Two equal rooms joined by two doors

The hard box 0 < x < 26, 0 < y < 10 has a thin hard wall at x = 13, open for 0 < y < 3 and 6 < y < 8. Bound the lowest levels of the continuum −∇².

Bounds, including those on the lowest level's shift, are rounded outwards (lower ones down, upper ones up). Gaps and the shift come from the printed numbers.

Without the wall, the first levels are 97π²/8450 = 0.1133 and 269π²/16900 = 0.157096. With the doors shut, the first is 269π²/16900 = 0.157096. At energy E, the mode sin qy with q = mπ/10 has κ = √(q² − E), and with unit value at the wall and zero at both ends, its slope drops there by D = 2κ coth 13κ.

Weinstein's method lowers the levels by relaxing ψ = 0 on the wall to the single condition ∫gψ dy = 0. Take g = 10 on (3, 3.25), 5 on (3.25, 5.75), 12 on (5.75, 6), 10 on (8, 8.25) and 2 on (8.25, 10), so that G = ∫g sin qy dy = [10 cos(3q) − 5 cos(13q/4) + 7 cos(23q/4) − 12 cos(6q) + 10 cos(8q) − 8 cos(33q/4) − 2 cos(10q)]/q. At E = 0.153:

m | κ | D | G | G²/D ≤
1 | 0.233032i | −4.1373 | 19.3227 | −90.24
2 | 0.4917 | 0.9834 | 0.174 | 0.04
3 | 0.8575 | 1.715 | −5.544 | 17.93
4 | 1.194 | 2.388 | −8.063 | 27.23
5 | 1.5213 | 3.043 | 5.238 | 9.02
6 | 1.844 | 3.688 | −2.037 | 1.13
7 | 2.164 | 4.328 | 1.155 | 0.31
8 | 2.4826 | 4.965 | 6.264 | 7.91
9 | 2.800 | 5.600 | −2.652 | 1.26
10 | 3.117 | 6.234 | −3.556 | 2.03

The later terms add at most 12.61, for a total of at most −10.77. A negative total means that the constraint removes the one level below E, so λ₁ ≥ 0.153. From above, let ψ solve −∇²ψ = Eψ in each room. Across the doors it is piecewise linear, with 0 at the ends and 5 at 1.5, 5 at 2.5, 6 at 6.5, 6 at 7 and 5 at 7.5. Its transform is F = [10/3 sin(3q/2) + 10 sin(5q/2) − 10 sin(3q) − 12 sin(6q) + 12 sin(13q/2) + 2 sin(7q) + 8 sin(15q/2) − 10 sin(8q)]/q². At E = 0.155:

m | κ | D | F | F²D ≤
1 | 0.2372845i | −8.332 | 11.861 | −1172
2 | 0.4897 | 0.9794 | 0.354 | 1
3 | 0.8563 | 1.713 | 10.373 | 185
4 | 1.1934 | 2.387 | 10.196 | 249
5 | 1.5207 | 3.041 | −4.400 | 59
6 | 1.8434 | 3.687 | 2.226 | 19
7 | 2.1636 | 4.327 | −0.292 | 1
8 | 2.482 | 4.964 | −5.856 | 171
9 | 2.800 | 5.600 | 1.892 | 21
10 | 3.117 | 6.234 | 1.081 | 8

The later terms add at most 103, for a total of at most −355. This has the sign of ∫|∇ψ|² − Eψ², so λ₁ ≤ 0.155. With several functions of each kind the sums become matrices, whose negative eigenvalues count the levels. The first row below starts afresh, with a constant g on each piece of wall and a single hat function in each door, and later rows subdivide these, most finely near the wall's tips. Levels that the first row already fixes to within 0.05% are left out.

functions g, ψ | λ₁ | λ₃ | λ₅ | λ₁'s gap/shift | time
2, 2 | 0.1525 to 0.1548 | 0.3131 to 0.3226 | 0.428 to 0.448 | 68% | 80 ms
10, 8 | 0.15352 to 0.15391 | 0.3173 to 0.3190 | 0.4444 to 0.4455 | 12% | 0.1 s
19, 16 | 0.153654 to 0.153751 | 0.3179 to 0.3184 | 0.4447 to 0.4451 | 2.9% | 0.2 s
38, 34 | 0.1536956 to 0.1537042 | 0.3180 to 0.3182 | 0.4448 to 0.4450 | 0.25% | 0.3 s

The shift of λ₁ from the shut room is 0.003391 to 0.003401, and the table divides by the first. This shift is also the splitting from the lowest odd state, since that ignores the doors.